Rabi model: lowest level of a sector

A doublet (σz = ±1, σ₊ = σ₋† = |↑⟩⟨↓|) couples to an untruncated oscillator a. In units of a's quantum,
H = a†a + 1.5σz + 0.6(a + a†)(σ₊ + σ₋).
Enclose the lowest energy E among the states that H connects to |0,↓⟩ (no quanta).

Bounds are rounded outwards (lower ones down, upper ones up). Gaps, misses and percentage errors come from the printed numbers.

aσ₊ annihilates |0,↓⟩, and a†σ₊ and a†σ₋ alternately generate |0,↓⟩, |1,↑⟩, |2,↓⟩, |3,↑⟩, |4,↓⟩, …. In this chain d(n) = ⟨n|H|n⟩ and β(n) = ⟨n−1|H|n⟩², counting sites from 0.
|2j,↓⟩: d(2j) = 2j − 1.5, β(2j) = 0.36(2j).
|2j+1,↑⟩: d(2j+1) = (2j+1) + 1.5 = 2j + 2.5, β(2j+1) = 0.36(2j+1).
Thus d = −1.5, 2.5, 0.5, 4.5, 2.5, 6.5, 4.5, 8.5, … and β = 0, 0.36, 0.72, 1.08, 1.44, 1.8, 2.16, 2.52, ….

For any weight q > 0, a link can lower the energy by at most qψ(n)² + (β/q)ψ(n−1)², by a completed square. So H ≥ diag R, with R(n) = d(n) − q(n) − β(n+1)/q(n+1) and q(0) = 0. The weights q(2j) = 2j and q(2j+1) = 2j+1 give
R(2j) = 2j − 1.5 − 2j − 0.36 = −1.86,
R(2j+1) = 2j + 2.5 − (2j+1) − 0.36 = 1.14.
So R = −1.86, 1.14, −1.86, 1.14, −1.86, … and E ≥ R(0) = −1.86.

Now keep sites 0 to 3 exact. For the tail, q(2j) = 0.8(2j) and q(2j+1) = 0.8(2j+1) give
R(2j) = 2j − 1.5 − 0.8(2j) − 0.45 = 0.4j − 1.95,
R(2j+1) = 2j + 2.5 − 0.8(2j+1) − 0.45 = 0.4j + 1.25.
Beyond site 3, R(n) ≥ R(4) = −1.15 ≥ x = −1.597, so there the pivots of H − x, eliminated inwards by p(n) = d(n) − x − β(n+1)/p(n+1), are at least q(n). From q(4) = 3.2, rounding down:
p(3): 6.097 − 1.44/3.2 → 5.647
p(2): 2.097 − 1.08/5.647 → 1.9057
p(1): 4.097 − 0.72/1.9057 → 3.7191
p(0): 0.097 − 0.36/3.7191 → 0.0002
All are positive, so E ≥ −1.597. The state ψ = (100, −16, 7, −1) has Σψ² = 10306 and Σdψ² = −15000 + 640 + 24.5 + 4.5 = −14331, and the links subtract 2(1600√0.36 + 112√0.72 + 7√1.08) ≥ 2124.6, so ⟨H⟩ ≤ (−14331 − 2124.6)/10306 ≤ −1.5967.

The coupling lowers the level by S = d(0) − E ≈ 0.0968. Each row is a separate certificate, whose pivots keep more digits than the worked ones.
last site kept | lower (pivots) | upper (chain cut there) | gap/S | time
1 | −1.599 | −1.588 | 0.11 | 2 ms
2 | −1.5984 | −1.5959 | 0.026 | 3 ms
3 | −1.596802 | −1.596731 | 7.3e-4 | 3 ms
4 | −1.5967922 | −1.5967849 | 7.5e-5 | 3 ms
5 | −1.59678849 | −1.59678827 | 2.3e-6 | 3 ms
6 | −1.596788453 | −1.596788438 | 1.5e-7 | 3 ms

The bound −1.86 misses by 272% of S, of which 29% is ⟨R⟩ − R(0) and 71% the dropped squares. Uncertified, ⟨a†a⟩ ≈ 0.0358 and ⟨σz⟩ ≈ −0.949.

Second-order perturbation theory about site 0 gives −1.5 − 0.36/4 ≈ −1.590000, which is too high by 7.0% of S. Fourth order adds (0.36/4²)(0.36/4 − 0.72/2) ≈ −0.006075, and the sum, −1.596075, is too high by 0.74% of S. Without the odd links (rotating-wave approximation) the lowest level is the unpaired |0,↓⟩, at −1.5, which is too high by 100% of S.

With the couplings scaled by λ, new round weights, and the miss and S taken from each row's upper bound:
λ | bound from the least R | E | its miss/S
0.25 | −1.52250 | [−1.50565, −1.50564] | 299%
0.5 | −1.5900 | [−1.5229, −1.5228] | 295%
1.5 | −2.310 | [−1.743, −1.742] | 235%
2 | −2.940 | [−2.022, −2.021] | 176%
3 | −4.74 | [−3.44, −3.43] | 68%